Borromean windows of ABCD and its parts, in exponential wells

Particles move in the three-dimensional continuum at zero total momentum, with H = Σkᵢpᵢ² + gΣxᵢⱼ v(rᵢⱼ), p = −i∇ and v(r) = −exp(−r). Here k = ħ²/2m is 1/10 for A, 1/5 for B, 1 for C and 1/3 for D, and x is 1 for AB, 2.6 for AC, 1.4 for AD, 0 for BC, 0 for BD and 2.2 for CD. For ABC, ABD, ACD and ABCD, numbered as written, bound the critical g above which H has negative spectrum. Which can be bound while none of their parts is?

Bounds are rounded outwards (lower ones down, upper ones up). The table's ratios come from the printed bounds, and are also rounded outwards.

Counting nodes at zero energy shows that p² + gv first binds at g₀ ∈ [1.4457, 1.4458]. So a pair binds at g₀(kᵢ + kⱼ)/x, which is in [0.433, 0.434] for AB, [0.611, 0.612] for AC, [0.447, 0.448] for AD and [0.876, 0.877] for CD.
If the kinetic energy T is at least Σaᵢⱼpᵢⱼ², with each pᵢⱼ conjugate to rᵢⱼ, then H ≥ 0 for g ≤ g₀ min(a/x). The naive shares (kᵢ + kⱼ)/(number of bodies − 1) drop each pair's overall motion, and Hall and Post's (kᵢ + kⱼ)(mᵢ + mⱼ)/Σm do not. Better still, take a simplex with squared edges Dᵢⱼ, put (Dⱼₗ − Dᵢₗ)/2Dᵢⱼ of each spectator's pₗ into pᵢⱼ, match T whenever pᵢ = −pⱼ and the rest vanish, and tune D until a is nearly proportional to x or, where that would collapse the simplex, until one D is 30 times another. Shares and their equations are exact rationals, used unrounded, and decimals of a/x are rounded down. In the other direction, a trial state has negative energy above g = ⟨T⟩/⟨−Σxv⟩.

ABC. For AB and AC, the naive a/x = (3/20, 0.2115) gives 0.216, and Hall and Post's (9/32, 0.2908) gives 0.406. Edges D₁₂ = 5, D₁₃ = 148 and D₂₃ = 150 give p₁₂ = (p₁ − p₂)/2 + (1/5)p₃, p₁₃ = (p₁ − p₃)/2 + (145/296)p₂ and p₂₃ = (p₂ − p₃)/2 + (143/300)p₁. Matching needs
a₁₂ + 0.00010 a₁₃ + 0.00054 a₂₃ ≈ 0.3
0.09 a₁₂ + a₁₃ + 0.9539 a₂₃ ≈ 1.1
0.49 a₁₂ + 0.9798 a₁₃ + a₂₃ ≈ 1.2
so T ≈ 0.2999 p₁₂² + 1.048 p₁₃² + 0.02584 p₂₃². Now a/x ≥ (0.2998, 0.4032), and nothing binds up to 0.433.

ABD. For AB and AD, the naive a/x = (3/20, 0.1547) gives 0.216, and Hall and Post's (1/4, 0.2235) gives 0.323. Edges D₁₂ = 28, D₁₃ = 87 and D₂₃ = 102 give p₁₂ = (p₁ − p₂)/2 + (15/56)p₃, p₁₃ = (p₁ − p₃)/2 + (37/87)p₂ and p₂₃ = (p₂ − p₃)/2 + (59/204)p₁. Matching needs
a₁₂ + 0.0056 a₁₃ + 0.0444 a₂₃ ≈ 0.3
0.0539 a₁₂ + a₁₃ + 0.6229 a₂₃ ≈ 0.4333
0.5896 a₁₂ + 0.8562 a₁₃ + a₂₃ ≈ 0.5333
so T ≈ 0.2976 p₁₂² + 0.4165 p₁₃² + 0.001256 p₂₃². Now a/x ≥ (0.2976, 0.2975), and nothing binds up to 0.430. A Gaussian with ⟨r²⟩ ≈ (13.8, 16.2, 25.8) has ⟨T⟩ ≤ 0.1069 and ⟨Σxv⟩ ≤ −0.1632, so its energy is negative from g = 0.656.

ACD. For AC, AD and CD, the naive a/x = (0.2115, 0.1547, 10/33) gives 0.223, and Hall and Post's (0.3324, 0.2874, 0.1731) gives 0.250. Edges D₁₂ = 39, D₁₃ = 16 and D₂₃ = 45 give p₁₂ = (p₁ − p₂)/2 + (29/78)p₃, p₁₃ = (p₁ − p₃)/2 + (3/16)p₂ and p₂₃ = (p₂ − p₃)/2 − (23/90)p₁. Matching needs
a₁₂ + 0.0977 a₁₃ + 0.5709 a₂₃ ≈ 1.1
0.0164 a₁₂ + a₁₃ + 0.0598 a₂₃ ≈ 0.4333
0.7600 a₁₂ + 0.4727 a₁₃ + a₂₃ ≈ 1.333
so T ≈ 0.7157 p₁₂² + 0.3853 p₁₃² + 0.6073 p₂₃². Now a/x ≥ (0.2752, 0.2752, 0.2760), and nothing binds up to 0.397. A Gaussian with ⟨r²⟩ ≈ (17.8, 9.91, 21.5) has ⟨T⟩ ≤ 0.2428 and ⟨Σxv⟩ ≤ −0.3958, so its energy is negative from g = 0.614.

ABCD. For AB, AC, AD and CD, the naive a/x = (1/10, 0.1410, 0.1031, 0.2020) gives 0.144, and Hall and Post's (9/38, 0.2449, 0.2117, 0.1275) gives 0.184. Edges D₁₂ = 631, D₁₃ = 232, D₁₄ = 95, D₂₃ = 821, D₂₄ = 685 and D₃₄ = 268 give p₁₂ = (p₁ − p₂)/2 + (589/1262)p₃ + (295/631)p₄, p₁₃ = (p₁ − p₃)/2 + (95/232)p₂ + (173/464)p₄, p₁₄ = (p₁ − p₄)/2 + (27/95)p₂ + (18/95)p₃, p₂₃ = (p₂ − p₃)/2 − (399/1642)p₁ − (417/1642)p₄, p₂₄ = (p₂ − p₄)/2 − (268/685)p₁ − (553/1370)p₃ and p₃₄ = (p₃ − p₄)/2 − (137/536)p₁ − (17/67)p₂. Matching needs
a₁₂ + 0.0082 a₁₃ + 0.0466 a₁₄ + 0.5520 a₂₃ + 0.7943 a₂₄ + (3.5×10⁻⁶) a₃₄ ≈ 0.3
0.0011 a₁₂ + a₁₃ + 0.0964 a₁₄ + 0.0661 a₂₃ + 0.00015 a₂₄ + 0.5709 a₃₄ ≈ 1.1
0.0011 a₁₂ + 0.0162 a₁₃ + a₁₄ + 0.00012 a₂₃ + 0.0118 a₂₄ + 0.0597 a₃₄ ≈ 0.4333
0.9345 a₁₂ + 0.8272 a₁₃ + 0.0090 a₁₄ + a₂₃ + 0.8166 a₂₄ + 0.5681 a₃₄ ≈ 1.2
0.9361 a₁₂ + 0.0013 a₁₃ + 0.6150 a₁₄ + 0.5685 a₂₃ + a₂₄ + 0.0606 a₃₄ ≈ 0.5333
(6.3×10⁻⁷) a₁₂ + 0.7619 a₁₃ + 0.4754 a₁₄ + 0.0605 a₂₃ + 0.0093 a₂₄ + a₃₄ ≈ 1.333
so T ≈ 0.2737 p₁₂² + 0.7181 p₁₃² + 0.3854 p₁₄² + 0.004124 p₂₃² + 0.0002149 p₂₄² + 0.6027 p₃₄². Now a/x ≥ (0.2737, 0.2762, 0.2753, 0.2739), and nothing binds up to 0.395. A Gaussian with ⟨r²⟩ ≈ (16.2, 17.7, 9.77, 31.0, 22.6, 21.3) has ⟨T⟩ ≤ 0.2842 and ⟨Σxv⟩ ≤ −0.4637, so its energy is negative from g = 0.613.

Sums of correlated Gaussians (their number and time in brackets) give upper bounds. A cluster also has negative spectrum once any part of it does, which gives the better upper bound 0.434 for ABC (from AB), 0.434 for ABD (from AB), 0.448 for ACD (from AD) and 0.434 for ABCD (from AB). The last column is the critical g relative to the g at which one of the cluster's pairs first binds, so it is at most 1.
cluster | critical g ≥ | ≤, small basis | ≤, large basis | ratio
ABC | 0.433 | 0.439 (8, 0.1 s) | 0.436 (32, 0.7 s) | [0.997, 1.000]
ABD | 0.430 | 0.438 (8, 0.08 s) | 0.435 (32, 0.7 s) | [0.990, 1.000]
ACD | 0.397 | 0.479 (8, 0.1 s) | 0.449 (32, 1.1 s) | [0.886, 1.000]
ABCD | 0.395 | 0.484 (10, 0.2 s) | 0.438 (48, 2.7 s) | [0.910, 1.000]
For ABC no window below the pair's 0.433 is proved. For ABD no window below the pair's 0.433 is proved. For ACD no window below the pair's 0.447 is proved. For ABCD no window below the pair's 0.433 is proved.